The saturation field of a Heisenberg magnet on the infinite stack of kagome layers

Site i has spin sᵢ and spin vector Sᵢ (ħ = 1), for which its name also stands. Letters name the sites of a cell, subscripts give the cell's coordinates, and H is the sum of h over all translations. When −BΣᵢ Sᵢᶻ is added, the fully polarized state is a ground state exactly when B ≥ B*. Enclose B* for
  (a) h = 3a₀₀₀·b₀₀₀ + 3a₀₀₀·c₀₀₀ + 3b₀₀₀·c₀₀₀ + 3a₁₀₀·b₀₀₀ + 3a₀₁₀·c₀₀₀ + 3b₀₁₀·c₁₀₀ + a₀₀₀·a₀₀₁ + b₀₀₀·b₀₀₁ + c₀₀₀·c₀₀₁, with all spins 1/2
  (b) h = a₀₀₀·b₀₀₀ + a₀₀₀·c₀₀₀ + b₀₀₀·c₀₀₀ + a₁₀₀·b₀₀₀ + a₀₁₀·c₀₀₀ + b₀₁₀·c₁₀₀ + a₀₀₀·a₀₀₁ + b₀₀₀·b₀₀₁ + c₀₀₀·c₀₀₁, with all spins 1/2
  (c) h = a₀₀₀·b₀₀₀ + a₀₀₀·c₀₀₀ + b₀₀₀·c₀₀₀ + a₁₀₀·b₀₀₀ + a₀₁₀·c₀₀₀ + b₀₁₀·c₁₀₀ + 3a₀₀₀·a₀₀₁ + 3b₀₀₀·b₀₀₁ + 3c₀₀₀·c₀₀₁, with all spins 1/2
  (d) h = a₀₀₀·b₀₀₀ + a₀₀₀·c₀₀₀ + b₀₀₀·c₀₀₀ + a₁₀₀·b₀₀₀ + a₀₁₀·c₀₀₀ + b₀₁₀·c₁₀₀ + a₀₀₀·a₀₀₁ + b₀₀₀·b₀₀₁ + c₀₀₀·c₀₀₁, with all spins 2

(a) Put nᵢ = sᵢ − Sᵢᶻ ≥ 0 and let J be the couplings. Counted from the polarized state, the energy is Σ Jnᵢnⱼ + Σ (B − Σⱼ Jsⱼ)nᵢ plus the transverse exchange. With |A|² = A†A, that exchange is the cross part of W/2, where
  W = |a₀₀₀⁺ + a₀₀₁⁺|² + |b₀₀₀⁺ + b₀₀₁⁺|² + |c₀₀₀⁺ + c₀₀₁⁺|² + 3|a₀₀₀⁺ + b₀₀₀⁺ + c₀₀₀⁺|² + 3|c₁₀₀⁺ + b₀₁₀⁺ + a₁₁₀⁺|² + translates.
The rest of W is Σ κᵢSᵢ⁻Sᵢ⁺, and Sᵢ⁻Sᵢ⁺ = nᵢ(2sᵢ + 1 − nᵢ) ≤ 2sᵢnᵢ. Both W and Σ Jnᵢnⱼ are nonnegative and can be dropped. So no number of flips lowers the energy once B ≥ Σⱼ Jsⱼ + κᵢsᵢ at every site:
site | Σⱼ Jsⱼ | κᵢ | field
a | 7 | 1 + 1 + 3 + 3 = 8 | 11
b | 7 | 1 + 1 + 3 + 3 = 8 | 11
c | 7 | 1 + 1 + 3 + 3 = 8 | 11
So B* ≤ 11.

One magnon, made by Σ uᵢSᵢ⁻, lowers the energy if B < Σ Jsᵢsⱼ(uᵢ − uⱼ)²/Σ sᵢuᵢ². With u = (−1, 0, 1), changing sign from cell to cell along z,
  B* ≥ [3·1² + 2·2²]/[1²] = 11. The bounds meet, so B* = 11.

(b) Now
  W = |a₀₀₀⁺ + a₀₀₁⁺|² + |b₀₀₀⁺ + b₀₀₁⁺|² + |c₀₀₀⁺ + c₀₀₁⁺|² + |a₀₀₀⁺ + b₀₀₀⁺ + c₀₀₀⁺|² + |c₁₀₀⁺ + b₀₁₀⁺ + a₁₁₀⁺|² + translates.
It is enough that B reach these fields:
site | Σⱼ Jsⱼ | κᵢ | field
a | 3 | 1 + 1 + 1 + 1 = 4 | 5
b | 3 | 1 + 1 + 1 + 1 = 4 | 5
c | 3 | 1 + 1 + 1 + 1 = 4 | 5
So B* ≤ 5.

With u = (0, −1, 1), changing sign from cell to cell along z,
  B* ≥ [1² + 2²]/[1²] = 5. The bounds meet, so B* = 5.

(c) Now
  W = 3|a₀₀₀⁺ + a₀₀₁⁺|² + 3|b₀₀₀⁺ + b₀₀₁⁺|² + 3|c₀₀₀⁺ + c₀₀₁⁺|² + |a₀₀₀⁺ + b₀₀₀⁺ + c₀₀₀⁺|² + |c₁₀₀⁺ + b₀₁₀⁺ + a₁₁₀⁺|² + translates.
It is enough that B reach these fields:
site | Σⱼ Jsⱼ | κᵢ | field
a | 5 | 3 + 3 + 1 + 1 = 8 | 9
b | 5 | 3 + 3 + 1 + 1 = 8 | 9
c | 5 | 3 + 3 + 1 + 1 = 8 | 9
So B* ≤ 9.

With u = (0, −1, 1), changing sign from cell to cell along z,
  B* ≥ [1² + 2·2²]/[1²] = 9. The bounds meet, so B* = 9.

(d) Now
  W = |a₀₀₀⁺ + a₀₀₁⁺|² + |b₀₀₀⁺ + b₀₀₁⁺|² + |c₀₀₀⁺ + c₀₀₁⁺|² + |a₀₀₀⁺ + b₀₀₀⁺ + c₀₀₀⁺|² + |c₁₀₀⁺ + b₀₁₀⁺ + a₁₁₀⁺|² + translates.
It is enough that B reach these fields:
site | Σⱼ Jsⱼ | κᵢ | field
a | 12 | 1 + 1 + 1 + 1 = 4 | 20
b | 12 | 1 + 1 + 1 + 1 = 4 | 20
c | 12 | 1 + 1 + 1 + 1 = 4 | 20
So B* ≤ 20.

With u = (0, −1, 1), changing sign from cell to cell along z,
  B* ≥ [16·1² + 16·2²]/[4·1²] = 20. The bounds meet, so B* = 20.